Bounds on the strength of the ¹A₁ → ¹B₂ line of 2,6-lutidine

2,6-Lutidine, C₇H₉N, has the SMILES Cc1cccc(C)n1, whose order numbers its heavy atoms. Its heavy atoms are held planar, with these (x, y, z) in Å and their images under x → −x and y → −y: C1 (0, −2.43, −1.02), C2 (0, −1.16, −0.20), C3 (0, −1.20, 1.20), C4 (0, 0, 1.90), N8 (0, 0, −0.88), H on C1 (−0.88, −3.04, −0.81), H on C1 (0, −2.18, −2.09). The other hydrogens lie on the outer bisectors, with C–H = 1.09 Å. π means odd in x. Ĥ is the Coulomb Hamiltonian of 8 of its 10 valence π electrons (50 electrons in all are frozen) in 8 orbitals: π₂² π₃² π₄² π₅² of Hartree–Fock (RHF) in 6-31G, and the lowest 4 of the 5 virtual π combinations closest to the STO-3G space. Its rounded integrals define a finite-basis problem, not the continuum one. Energies are in mEh, with totals counted from E(RHF) = −324.643 Eh. The Fock levels are π₂ −567 (42% on H), π₃ −499 (20% on H), π₄ −374, π₅ −328 (27% each on C3 and C5), π₆ 209 (34% on C4), π₇ 218 (26% each on C2 and C6), π₈ 431 (19% on C4) and π₉ 688 (49% on H). Percentages are uncertified weights of orbitals on atoms (all H together) and, below, of vectors in excitations i → a of the RHF determinant (only the largest are listed). The active orbitals are then relaxed to minimize the mean energy of the two states below (CASSCF), and keep their names.

ψ₀ is the lowest of 900 ¹A₁ states and ψ₁ the lowest of 864 ¹B₂ states (in C₂v), ω above it. Bound T = |⟨ψ₁|Σy|ψ₀⟩|, with the sum over electrons, in bohr, and this component's oscillator strength f = ⅔ωT² (ω in Eh), given sharp floors under the next level of each symmetry. The trial pairs φ₀, φ₁ start from the determinant with RHF's occupations and its best combination of single excitations (rank 0/1), and are improved by configuration interaction up to the given excitation ranks. Bounds are rounded outwards. Widths are taken from the printed bounds; other table entries, intermediate steps and diagnostics use unrounded values.

As an exception, the bounds on f come from the printed ones on T and ω. The sines s₀ and s₁ and the margin e are rounded up, and the percentage after “at least” down.

ψ₁ is 51% π₅ → π₆, 30% π₄ → π₇ and 4.3% π₄ π₅ → π₆ π₈. The second levels, rounded down and proved by untimed Cholesky factorizations, are β = 242 for ¹A₁ (66% π₅ → π₇) and 262 for ¹B₂ (21% π₅² → π₆ π₇). Filling the highest eigenvalues of y in these orbitals, 3.78, 2.35, 1.15 and 0.04, with 8 electrons gives ‖Σy‖ ≤ 14.7.

A trial state with mean energy E and spread σ is within an angle tan θ ≤ σ/(β − E) of its target; call the resulting sines s₀ and s₁. Let t = |⟨φ₁|Σy|φ₀⟩|, and let Δ_j = √(‖Σy φ_j‖² − t²) be the size of whatever else the operator makes of φ_j. Splitting each ψ along and across its φ, Cauchy–Schwarz puts T within e = s₁Δ₀ + s₀Δ₁ + s₀s₁‖Σy‖ of t cos θ₀ cos θ₁.

At rank 4/5, tan θ₀ ≤ 9.704/(242 + 64.586) and tan θ₁ ≤ 4.934/(262 − 134.310), so s₀ = 0.0317 and s₁ = 0.0387. There t = 0.3717, Δ₀ = 2.50 (45% π₄ → π₇ and 28% π₅ → π₆) and Δ₁ = 2.39 (18% π₃ → π₆ and 17% π₅² → π₆²). So e = 0.0387×2.50 + 0.0317×2.39 + 0.0317×0.0387×14.7 ≈ 0.191, and T lies between 0.9988×0.3717 − e and 0.3717 + e, in [0.18, 0.57]. Temple's corrections σ²/(β − E) are 0.307 and 0.191, which put ω in [198.70, 199.21] about E₁ − E₀ = 198.896.
trial pair | dimensions | ms | t | Δ₀ | Δ₁ | s₀ | s₁ | T | ω | f
rank 0/1 | 1/8 | 0.7 | 0.5850 | 2.97 | 3.05 | 0.674 | 0.999 | [0, 16] | [−4004, 445] | ≤ 76
rank 2/3 | 81/280 | 7 | 0.3857 | 2.57 | 2.41 | 0.242 | 0.501 | [0, 4.1] | [156, 217] | [0, 2.5]
rank 3/4 | 289/584 | 49 | 0.3778 | 2.54 | 2.39 | 0.211 | 0.157 | [0, 1.8] | [192, 211] | [0, 0.46]
rank 4/5 | 611/792 | 140 | 0.3717 | 2.50 | 2.39 | 0.0317 | 0.0387 | [0.18, 0.57] | [198.70, 199.21] | [0.004, 0.044]
rank 5/6 | 819/856 | 150 | 0.3716 | 2.50 | 2.39 | 0.0275 | 0.00753 | [0.28, 0.46] | [198.89, 199.13] | [0.010, 0.029]
rank 6/7 | 891/864 | 150 | 0.3716 | 2.50 | 2.39 | 0.00141 | <10⁻⁷ | [0.3682, 0.3750] | [198.925, 198.927] | [0.01797, 0.01865]

At rank 5/6, 75% of e comes from the lower state's angle alone; the upper state is 128 below its β, and the lower one 307. At rank 6/7, where one trial state is all but exact, T's interval, of first order in the errors, is 1.8% of its middle wide, while ω's, of second order, is 0.0010%. This space has no diffuse or outer correlating orbitals, so the real line can lie far from the model's. The starting pair gives f = 0.0558, at least 199% too high.